Sturmian bounds for Li₄H₃¹⁴⁺ as a piece of the face-centred cubic lattice

Nuclei 1–7, of charges 1, 3, 1, 3, 1, 3, 3, are fixed at (0,0,1), (0,1,0), (0,1,2), (0,2,1), (1,0,2), (2,0,1) and (2,1,2), in units of 1/√2. An electron in ℝ³, at distances r₁, …, r₇ from them, has H = −½Δ − 1/r₁ − 3/r₂ − 1/r₃ − 3/r₄ − 1/r₅ − 3/r₆ − 3/r₇ in atomic units. We enclose its ground energy E.

Bounds are rounded outwards (lower ones down, upper ones up), and the ratios Mv/v up for E's lower bound and down for its upper one. Gaps and percentages of −E come from the printed bounds.

The point group Cs makes the sites within {1,3}, {2,4} and {6,7} equivalent. The table gives the distances Rᵢⱼ, the potential of the other charges Zⱼ, and ⟨H⟩ (rounded up) in each nucleus's own 1s orbital. Distances, overlaps and matrices are shown rounded, but used unrounded.
site | to 1 | to 2 | to 3 | to 4 | to 5 | to 6 | to 7 | Σ Zⱼ/Rᵢⱼ | 1s energy
1 | 0 | 1 | 1 | 1.41 | 1 | 1.41 | 1.73 | 11.0 | −9.36
2 | 1 | 0 | 1.41 | 1 | 1.73 | 1.73 | 2 | 8.52 | −12.9
5 | 1 | 1.73 | 1 | 1.73 | 0 | 1 | 1 | 11.5 | −9.50
6 | 1.41 | 1.73 | 1.73 | 2 | 1 | 0 | 1 | 8.52 | −12.9
Site 2 gives E ≤ −12.9, and merging all 15 units of charge gives E ≥ −112.5.

In the inner product of −½Δ + k²/2, k/rᵢ = Σₙ Pᵢₙ/n, where Pᵢₙ projects on the n² Sturmians of shell n about site i (hydrogen orbitals, all with exponent k). So H ≥ −k²/2 exactly when K = Σ ZᵢPᵢₙ/n is at most k (Birman–Schwinger). Past shell N, replacing 1/n by 1/(N+1) raises K and gives a lower bound on E, while replacing it by 0 gives an upper bound. As Σₙ Pᵢₙ = 1, either leaves a finite matrix.

For N = 1, K ≤ 7.5 + ½Σ ZᵢPᵢ₁, and that sum's nonzero eigenvalues are those of Mᵢⱼ = S(Rᵢⱼ)Zⱼ, with the overlap S(R) = (1+kR)e^(−kR). For a positive v, the top one lies between the least and greatest (Mv)ᵢ/vᵢ (Collatz–Wielandt). At k = 9.1, S(1) = 0.0011 and the rest are under 0.0005. With v = 1 the greatest ratio is 3.005. So K ≤ 7.5 + 3.005/2 ≤ 9.1, and E ≥ −41.405.
For the upper bound, K ≥ Σ ZᵢPᵢ₁. At k = 3.5, S(1) = 0.136, S(1.41) = 0.042, S(1.73) = 0.016 and S(2) = 0.0073. Here are M, with its columns summed over equivalent sites, and a v:
M | 1,3 | 2,4 | 5 | 6,7 | v | Mv/v
1 | 1.136 | 0.534 | 0.136 | 0.176 | 0 | –
2 | 0.178 | 3.408 | 0.016 | 0.071 | 2 | 3.522
5 | 0.272 | 0.099 | 1 | 0.815 | 1 | 3.643
6 | 0.059 | 0.071 | 0.136 | 3.408 | 3 | 3.500
So K reaches 3.500 ≥ 3.5, and E ≤ −6.125.

More shells, with k tuned, give these bounds in interval arithmetic. Only functions invariant under Cs are needed, as the ground state is positive.
N | functions | tail 15/(N+1) | lower | upper | gap/(−E) | time
1 | 4 | 15/2 | −40.6 | −6.2 | 242% | 20 ms
2 | 19 | 5 | −24.7 | −8.2 | 116% | 20 ms
3 | 52 | 15/4 | −18.6 | −10.4 | 58% | 20 ms
4 | 110 | 3 | −16.1 | −12.2 | 27% | 30 ms
6 | 329 | 15/7 | −14.65 | −13.74 | 6.4% | 80 ms
8 | 732 | 5/3 | −14.43 | −14.09 | 2.4% | 0.5 s
11 | 1804 | 5/4 | −14.35 | −14.20 | 1.1% | 3.3 s
From N = 6 to 11 the gap falls like N^−3.0. The upper bound passes site 2's −12.9 by N = 6. An uncertified Ritz calculation in 373 Gaussians gives −14.29.

A cut only misprices the weight beyond it. Here, uncertified, are the N = 11 trial state's weights ⟨Pᵢₙ⟩ in percent, the Gaussians' ⟨1/rᵢ⟩ = −∂E/∂Zᵢ, and the same derivative of the N = 2 lower bound.
site | n=1 | 2 | 3 | 4 | 5 | 6 | n>6 | ⟨1/rᵢ⟩ | at N=2
1 | 2.0 | 9.5 | 22.4 | 27.3 | 19.5 | 9.6 | 9.7 | 0.884 | 2.30
2 | 14.0 | 13.3 | 15.0 | 14.5 | 13.9 | 14.0 | 15.3 | 1.20 | 2.87
5 | 3.4 | 14.2 | 26.3 | 21.5 | 12.9 | 11.7 | 10.0 | 0.972 | 2.31
6 | 16.0 | 15.2 | 16.4 | 14.5 | 12.5 | 12.2 | 13.2 | 1.28 | 4.05
So ⟨−½Δ⟩ ≈ −14.29 + 2×0.884 + 6×1.20 + 0.972 + 6×1.28 ≈ 3.3. Cutting only some sites from 8 shells to 2 drops the lower bound from −14.43 to −18.86 for {2,4} (31% of −E), −18.83 for {6,7} (31%), −15.31 for {1,3} (6.2%) and −14.82 for {5} (2.7%).

Taking one nucleus away, with the others fixed, releases its repulsion less the rise in E:
removed | N | new E | repulsion lost | net energy released
1 | 7 | [−13.68, −13.17] | [10.97, 10.98] | [9.79, 10.46]
2 | 7 | [−12.51, −12.10] | [25.54, 25.55] | [23.29, 23.86]
5 | 9 | [−13.57, −13.31] | [11.46, 11.47] | [10.42, 10.84]
6 | 7 | [−12.48, −12.06] | [25.54, 25.55] | [23.25, 23.83]
These bounds don't decide whether losing 2 or 6 releases most.